Density-matrix bounds for the trimethine cyanine cation (C₃H₇N₂⁺) as the C1–C2 bond stretches, (8e, 8o)

The model geometry is planar C2v, with these bond lengths in Å: C1–N1, C3–N2 1.31; C1–C2, C2–C3 1.38; N1–H1, N2–H6 1.01; N1–H2, N2–H7 1.01; C1–H3, C3–H5 1.08; C2–H4 1.08. Angles: C3–C2–C1 122°, N1–C1–C2 124°, H3–C1–C2 119°, H1–N1–C1 121°, H2–N1–C1 122°. Dihedrals: C3–C2–C1–N1 180°, H1–N1–C1–C2 0°. From there C1–C2 is set to r = 1.2, 1.38, 1.7, 2, 2.3, 2.8 and 3.4 Å, the pieces moving rigidly. At each point H is the Coulomb Hamiltonian of 8 electrons in the 8 natural orbitals of a ¹A′ CASSCF/6-31G solution, with 15 inner orbitals (14 a′, 1 a″) kept full. This finite model is defined by its integrals in double precision, and its lower bounds say nothing about the continuum.

Orbitals at 1.38 Å (Cs labels; main atomic weights):
1 (a′): σ(C1–C2); C1 2p 28%, C2 2p 26%, N2 2p 15%
2 (a′): σ(N2–H6); N2 2p 36%, H6 1s 26%, C2 2p 11%
3 (a″): π(C1–N1, C1–C2); C1 2p 39%, N1 2p 37%
4 (a″): mixed π; N1 2p 42%, C2 2p 40%
5 (a″): π*(C1–N1, C1–C2); C1 2p 58%, N1 2p 21%
6 (a″): π*(C2–C3, C3–N2); C3 2p 49%, C2 2p 26%, non-valence 13%
7 (a′): σ*(N2–H6); H6 1s 45%, N2 2p 18%, C1/C2 2s 10%
8 (a′): σ*(C1–C2); C2 2p 22%, C1 2p 19%, C1 2s 16%

E(r) is H's lowest singlet eigenvalue, in millihartree (mEh) from −226.281 hartree. The correlation energy will mean its depth below the restricted Hartree–Fock solution of H that is reached from Φ, the closed-shell determinant of these orbitals with most weight in that state. How do the lower bounds hold up along this path, and do MP2 or coupled cluster fall below them?

Energy bounds are rounded outwards (lower ones down, upper ones up), and MP2, CCSD and CCSD(T) energies towards E. The bounds' gaps, and the percentages that follow, come from the printed numbers.

⟨H⟩ is linear in the one- and two-electron density matrices (the moments), so its minimum under conditions that every state obeys is a lower bound, here certified in interval arithmetic. The minimizing moments are called the optimum. With annihilators a, occupations n = a†a and their total N, ⟨B†B⟩ ≥ 0 for any linear combination B of monomials aa (D), a†a† (Q) or a†a (G). For aaa (T1) or a†aa (T2), the three-electron terms cancel in ⟨B†B + BB†⟩ ≥ 0. The moments are spin-invariant, and obey the sum rules ⟨X(N − 8)⟩ = ⟨XS_z⟩ = 0 for X = 1 or a†a.

Full CI gives the trial state Ψ (¹A′), which is numerically exact, so the gaps below are the lower bounds' own slack.
r | natural occupations | weight of Φ | correlation energy | E ≤
1.2 Å | 1.99 1.98 1.98 1.97 0.04 0.02 0.01 0.01 | 0.96 | 65.4 | −21.291
1.38 Å | 1.98 1.98 1.97 1.96 0.05 0.03 0.02 0.02 | 0.95 | 74.9 | −75.600
1.7 Å | 1.98 1.96 1.95 1.94 0.06 0.05 0.04 0.02 | 0.92 | 92.0 | −38.581
2 Å | 1.98 1.94 1.93 1.93 0.07 0.07 0.06 0.02 | 0.89 | 106 | 21.993
2.3 Å | 1.98 1.93 1.92 1.87 0.13 0.08 0.07 0.02 | 0.86 | 118 | 72.220
2.8 Å | 1.98 1.93 1.91 1.71 0.29 0.09 0.08 0.02 | 0.78 | 141 | 127.472
3.4 Å | 1.98 1.92 1.90 1.39 0.61 0.10 0.08 0.02 | 0.63 | 183 | 157.283

Lower bounds, with each gap as a share of the correlation energy:
r | DQ | DQG | DQG+T1 | DQG+T1+T2
1.2 Å | −131.1 (168%) | −24.00 (4.1%) | −21.797 (0.77%) | −21.336 (0.069%)
1.38 Å | −351 (368%) | −82.72 (9.5%) | −76.928 (1.8%) | −75.735 (0.18%)
1.7 Å | −767 (792%) | −48.48 (11%) | −40.547 (2.1%) | −38.918 (0.37%)
2 Å | −898 (868%) | 11.34 (10%) | 19.43 (2.4%) | 21.526 (0.44%)
2.3 Å | −952 (868%) | 60.81 (9.7%) | 69.09 (2.7%) | 71.737 (0.41%)
2.8 Å | −988 (791%) | 113.49 (9.9%) | 123.92 (2.5%) | 127.020 (0.32%)
3.4 Å | −1013 (639%) | 142.30 (8.2%) | 154.02 (1.8%) | 156.918 (0.20%)
mean seconds | 0.1 | 0.2 | 0.5 | 4.0

Next is the DQG optimum, uncertified. An eigenvalue is the least value of a condition's mean square over B with coefficients of norm 1 (– if above −10⁻⁵).
r | DQG gap | largest difference from Ψ's occupations | T1 eigenvalue | T2 eigenvalue | gap closed by T1
1.2 Å | 2.709 | 0.0024 | −0.0070 | −0.013 | 81%
1.38 Å | 7.12 | 0.010 | −0.0074 | −0.015 | 81%
1.7 Å | 9.899 | 0.012 | −0.012 | −0.025 | 80%
2 Å | 10.653 | 0.014 | −0.015 | −0.029 | 76%
2.3 Å | 11.41 | 0.023 | −0.018 | −0.025 | 73%
2.8 Å | 13.982 | 0.039 | −0.026 | −0.037 | 75%
3.4 Å | 14.983 | 0.065 | −0.029 | −0.047 | 78%

At 1.38 Å, Ψ has the leading weights |22220000⟩ 0.948, |22202000⟩ 0.0084, |22022000⟩ 0.0077 (digits are occupations of that point's natural orbitals, in order). The DQG optimum violates T2, for example on orbitals 3 [π(C1–N1, C1–C2)], 4 [mixed π], 5 [π*(C1–N1, C1–C2)] and 6 [π*(C2–C3, C3–N2)]. Take B₁ = a†₄↓a₆↑a₅↑, B₂ = a†₅↓a₆↑a₄↑ and B₃ = a†₆↓a₅↑a₃↑, with {B₂†, B₃} = 0 (braces are anticommutators).
rounded mean of | Ψ | DQG
{B₁†, B₁} = (1−n₄↓)n₅↑n₆↑ + n₄↓(1−n₅↑)(1−n₆↑) = n₄↓ − n₄↓n₅↑ − n₄↓n₆↑ + n₅↑n₆↑ | 0.9624 | 0.9745
{B₂†, B₂} = n₄↑(1−n₅↓)n₆↑ + (1−n₄↑)n₅↓(1−n₆↑) | 0.0124 | 0.0089
{B₃†, B₃} = n₃↑n₅↑(1−n₆↓) + (1−n₃↑)(1−n₅↑)n₆↓ | 0.0133 | 0.0076
{B₁†, B₂} = −[n₆↑ + (1−n₆↑)]a†₅↑a†₅↓a₄↓a₄↑ = −a†₅↑a†₅↓a₄↓a₄↑ | 0.0909 | 0.0921
{B₁†, B₃} = [n₅↑ + (1−n₅↑)]a†₆↑a†₆↓a₄↓a₃↑ = a†₆↑a†₆↓a₄↓a₃↑ | 0.0392 | 0.0542
For B = B₁ − 6B₂ − 4B₃, the last column gives ⟨B†B + BB†⟩ = 0.9745 + 36×0.0089 + 16×0.0076 − 12×0.0921 − 8×0.0542 = −0.1223, against 0.2172 in Ψ. Alone, this 3×3 block gives E ≥ −82.54, closing 2.5% of the gap.

That optimum also violates T1, for example on orbitals 4 [mixed π], 5 [π*(C1–N1, C1–C2)] and 6 [π*(C2–C3, C3–N2)]. Take B₁ = a₆↑a₅↓a₅↑ and B₂ = a₆↑a₄↓a₄↑.
rounded mean of | Ψ | DQG
{B₁†, B₁} = n₅↑n₅↓n₆↑ + (1−n₅↑)(1−n₅↓)(1−n₆↑) = 1 − n₅↑ − n₅↓ − n₆↑ + n₅↑n₅↓ + n₅↑n₆↑ + n₅↓n₆↑ | 0.9613 | 0.9740
{B₂†, B₂} = n₄↑n₄↓n₆↑ + (1−n₄↑)(1−n₄↓)(1−n₆↑) | 0.0099 | 0.0065
{B₁†, B₂} = [n₆↑ + (1−n₆↑)]a†₅↑a†₅↓a₄↓a₄↑ = a†₅↑a†₅↓a₄↓a₄↑ | −0.0909 | −0.0921
In the last column the cross term's size exceeds the Cauchy–Schwarz limit √(0.9740×0.0065) = 0.0796. For B = B₁ + 9B₂, ⟨B†B + BB†⟩ = 0.9740 + 81×0.0065 − 18×0.0921 = −0.1573, against 0.1270 in Ψ. Alone, this 2×2 block gives E ≥ −82.60, closing 1.7% of the gap.

At 3.4 Å, where the DQG gap is largest in mEh, Ψ has the leading weights |22220000⟩ 0.625, |22202000⟩ 0.262, |22020200⟩ 0.027. The DQG optimum violates T2, for example on orbitals 2 [π(C1–N1)], 5 [σ*(C1–C2)] and 7 [π*(C1–N1)]. For B = a†₅↓a₇↑a₂↑, {B†, B} = n₂↑(1−n₅↓)n₇↑ + (1−n₂↑)n₅↓(1−n₇↑) = n₅↓ − n₂↑n₅↓ + n₂↑n₇↑ − n₅↓n₇↑ has the rounded mean 0.000 in Ψ, but −0.022 in that optimum. Alone, this inequality gives E ≥ 143.32, closing 6.8% of the gap.

That optimum also violates T1, for example on orbitals 2 [π(C1–N1)], 4 [σ(C1–C2)] and 7 [π*(C1–N1)]. For B = a₇↑a₄↑a₂↑, {B†, B} = n₂↑n₄↑n₇↑ + (1−n₂↑)(1−n₄↑)(1−n₇↑) = 1 − n₂↑ − n₄↑ − n₇↑ + n₂↑n₄↑ + n₂↑n₇↑ + n₄↑n₇↑ has the rounded mean 0.000 in Ψ, but −0.020 in that optimum. Alone, this inequality gives E ≥ 143.02, closing 4.8% of the gap.

MP2, CCSD (iterated from the CISD amplitudes) and CCSD(T) are floating-point values for the same H, on the restricted Hartree–Fock solution that Φ relaxes to. A value below a lower bound is marked with the first rung that shows it. Unmarked values lie above E.
r | HOMO–LUMO gap (hartree) | MP2 | CCSD | CCSD(T)
1.2 Å | 0.70 | −4.4 | −21.02 | −21.209
1.38 Å | 0.56 | −55.1 | −74.86 | −75.40
1.7 Å | 0.50 | −9.0 | −37.58 | −38.26
2 Å | 0.50 | 60.5 | 23.02 | 22.40
2.3 Å | 0.47 | 118.7 | 73.74 | 72.71
2.8 Å | 0.39 | 189.6 | 131.0 | 127.589
3.4 Å | 0.28 | 248.1 | 162.5 | 147.5 < DQG+T1
CCSD(T) is below this H's exact energy at 3.4 Å, by at least 156.918 − 147.5 = 9.418 mEh (5.1% of the correlation energy).

One point's lower bound and another's upper bound enclose E(3.4 Å) − E(1.38 Å), which the trial energies put at 232.883.
conditions | at least | at most | width over that
DQG | 142.30 − (−75.600) = 217.9 | 157.283 − (−82.72) = 240.003 | 9.5%
DQG+T1 | 154.02 − (−75.600) = 229.62 | 157.283 − (−76.928) = 234.211 | 2.0%
DQG+T1+T2 | 156.918 − (−75.600) = 232.518 | 157.283 − (−75.735) = 233.018 | 0.21%
DQG proves that 1.38 Å is the lowest of these points in this orbital space, whereas DQ cannot rule out 1.2 Å, 1.7 Å, 2 Å, 2.3 Å, 2.8 Å or 3.4 Å.